Temple's bound by hand for the lowest S level of charges −1, −1, +3 with masses 2, 1, 20

Particles 1, 2 and 3 have charges −1, −1, +3 and masses 2, 1, 20, and move in continuous space. With ħ = 1,
H = p₁²/4 + p₂²/2 + p₃²/40 − 3/r₁ − 3/r₂ + 1/r₁₂,
where r₁ and r₂ are measured from particle 3 and p₃ = −p₁ − p₂.
The S sector has L = 0 and even parity. Its continuum starts at E∞ = −90/11, the 1s energy of the pair (1, 3), whose reduced mass is about 1.818. Enclose its lowest level E₁ with a single exponential, relative to the binding energy B = E∞ − E₁.

Bounds are rounded outwards (lower ones down, upper ones up). Gaps and the final percentages come from the printed numbers.

Removing the recoil. Particle 3's kinetic energy and a share of particle 1's attraction form a hydrogenic problem, so p₃²/40 − 0.273/r₁ ≥ −20 × 0.273²/2. That leaves an atom with a fixed centre:
H ≥ H′ = p₁²/4 + p₂²/2 − 2.727/r₁ − 3/r₂ + 1/r₁₂ − 0.74529

The next level. Removing the positive term 1/r₁₂ lowers the first levels to −12.6818… (1s1s), −9.3068… (1s2s) and −8.6818… (1s3s). On 1s1s and 1s2s, r₁₂ has the matrix D ≈ [0.5841, −0.1708; −0.1708, 2.023], and by Cauchy–Schwarz 1/r₁₂ is at least the operator that is D⁻¹ on them and 0 elsewhere (Bazley's projection). Adding D⁻¹ to their energies gives [−10.9264, 0.1482; 0.1482, −8.8000], with eigenvalues −10.937 and −8.790. 1s3s and the higher states stay put, so, rounding down, E₂ ≥ −8.79. With no level in between, (H − E₁)(H + 8.79) ≥ 0, which is Temple's E₁ ≥ ⟨H⟩ − σ²/(−8.79 − ⟨H⟩) for a state with ⟨H⟩ < −8.79 and variance σ².

An uncorrelated function. Take φ = exp(−5.4r₁ − 2.4r₂), with θᵢ the angle at particle i:
Hφ/φ = −11.043 − 0.03/r₁ − 0.48/r₂ + 1/r₁₂ − 0.648 cos θ₃.
Here ⟨1/r₁⟩ = 5.4, ⟨1/r₂⟩ = 2.4, ⟨1/r₁₂⟩ = 4428/2197 and ⟨cos θ₃⟩ = 0, so ⟨H⟩ ≈ −11.0430 − 0.1620 − 1.1520 + 2.0155 = −10.3415, which rounds up to −10.341. Also ⟨1/r₁₂²⟩ ≈ 7.139, ⟨1/r₁²⟩ = 58.32, ⟨1/(r₁r₁₂)⟩ = 49572/4225, ⟨1/r₂²⟩ = 11.52, ⟨1/(r₂r₁₂)⟩ = 28512/4225, ⟨cos² θ₃⟩ = 1/3 and ⟨cos θ₃/r₁₂⟩ = 3888/10985. The covariances of 1/r₁, 1/r₂, 1/r₁₂ and cos θ₃ are
[29.16, 0, 0.8494, 0; 0, 5.760, 1.911, 0; 0.8494, 1.911, 3.077, 0.3539; 0, 0, 0.3539, 0.3333].
Weighted by the coefficients in Hφ/φ, the diagonal gives 0.026 + 1.327 + 3.077 + 0.140 and the cross terms −2.344, so σ² ≈ 2.226. Subtracting 2.226/1.551 gives −11.777 ≤ E₁ ≤ −10.341.

A correlated function. Take φ = exp(−5.4r₁ − 2.6r₂ + 0.3r₁₂):
Hφ/φ = −11.6355 − 0.03/r₁ − 0.27/r₂ + 0.55/r₁₂ + 0.81 cos θ₁ + 0.78 cos θ₂ − 0.702 cos θ₃.
Here ⟨1/r₁⟩ ≈ 5.2777, ⟨1/r₂⟩ ≈ 2.3460, ⟨1/r₁₂⟩ ≈ 1.9017, ⟨cos θ₁⟩ ≈ 0.40771, ⟨cos θ₂⟩ ≈ 0.84679 and ⟨cos θ₃⟩ ≈ −0.047044, so ⟨H⟩ ≈ −11.6355 − 0.1583 − 0.6334 + 1.0459 + 0.3302 + 0.6605 + 0.0330 = −10.3576, which rounds up to −10.357. The covariances of 1/r₁, 1/r₂, 1/r₁₂, cos θ₁, cos θ₂ and cos θ₃ are
[28.231, −0.099425, 0.86168, −0.62873, 0.33142, 0.072546; −0.099425, 5.6871, 1.7896, 0.33142, −0.30587, 0.016993; 0.86168, 1.7896, 2.6543, −0.089073, −0.18500, 0.33142; −0.62873, 0.33142, −0.089073, 0.27858, −0.034259, −0.24182; 0.33142, −0.30587, −0.18500, −0.034259, 0.075404, −0.056643; 0.072546, 0.016993, 0.33142, −0.24182, −0.056643, 0.32945].
Weighted by the coefficients in Hφ/φ, the diagonal gives 0.025 + 0.415 + 0.803 + 0.183 + 0.046 + 0.162 and the cross terms −0.753, so σ² ≈ 0.881. Subtracting 0.881/1.567 gives −10.920 ≤ E₁ ≤ −10.357.

For scale, a separate calculation with 91 Hylleraas terms gives −10.391445 ≤ E₁ ≤ −10.391397, whose upper end gives B ≈ 2.21. These are several choices of exp(−αr₁ − βr₂ + γr₁₂), some tuned on a coarse grid:
choice | α, β, γ | E₁ ≤ | σ² | E₁ ≥ | gap/B
hydrogenic | 60/11, 20/7, 0 | −10.169 | 3.45 | −12.68 | 1.1
tuned for ⟨H⟩ at γ = 0 | 5.4, 2.2, 0 | −10.355 | 2.355 | −11.860 | 0.68
tuned for Temple at γ = 0 | 5.4, 2.4, 0 | −10.341 | 2.226 | −11.777 | 0.65
tuned for ⟨H⟩ | 5.4, 2.4, 0.2 | −10.368 | 1.2118 | −11.136 | 0.35
tuned for Temple | 5.4, 2.6, 0.3 | −10.357 | 0.881 | −10.920 | 0.25
exact cusps | 60/11, 20/7, 2/3 | −10.273 | 1.943 | −11.584 | 0.59

One more term, ψ = (1 + t f) exp(−5.4r₁ − 2.6r₂ + 0.3r₁₂), with t chosen for the lower bound:
f | t | E₁ ≤ | σ² | E₁ ≥ | gap/B
r₁₂² | −0.091 | −10.344 | 0.778 | −10.845 | 0.23
r₁r₂ cos θ₃ | 0.33 | −10.375 | 0.593 | −10.750 | 0.17
(r₁ − r₂)² | 0.079 | −10.365 | 0.764 | −10.851 | 0.22
r₁r₂ | −0.089 | −10.3555 | 0.8384 | −10.892 | 0.24
r₂ | −0.073 | −10.347 | 0.863 | −10.902 | 0.25
r₂² | 0.27 | −10.340 | 0.810 | −10.863 | 0.24
The table leaves out f = r₁₂, r₁ and (r₁₂ − r₂), each of which removes under 3% of the lower bound's error. For f = r₁r₂ cos θ₃, in Lehmann's form, E₁ ≥ −8.79 + ‖(H + 8.79)ψ‖²/⟨ψ|H + 8.79|ψ⟩ ≈ −8.79 − (3.338 − 1.451t + 2.121t²)/(1.568 + 0.08775t − 0.1804t²), which at t = 0.33 is at least −10.750.

Measured from −10.391397, that function's upper bound is 0.74% of B higher and its lower bound 16% lower, against 104% without repulsion. Bazley's small matrix itself gives E₁ ≥ −10.94, which is 25% lower.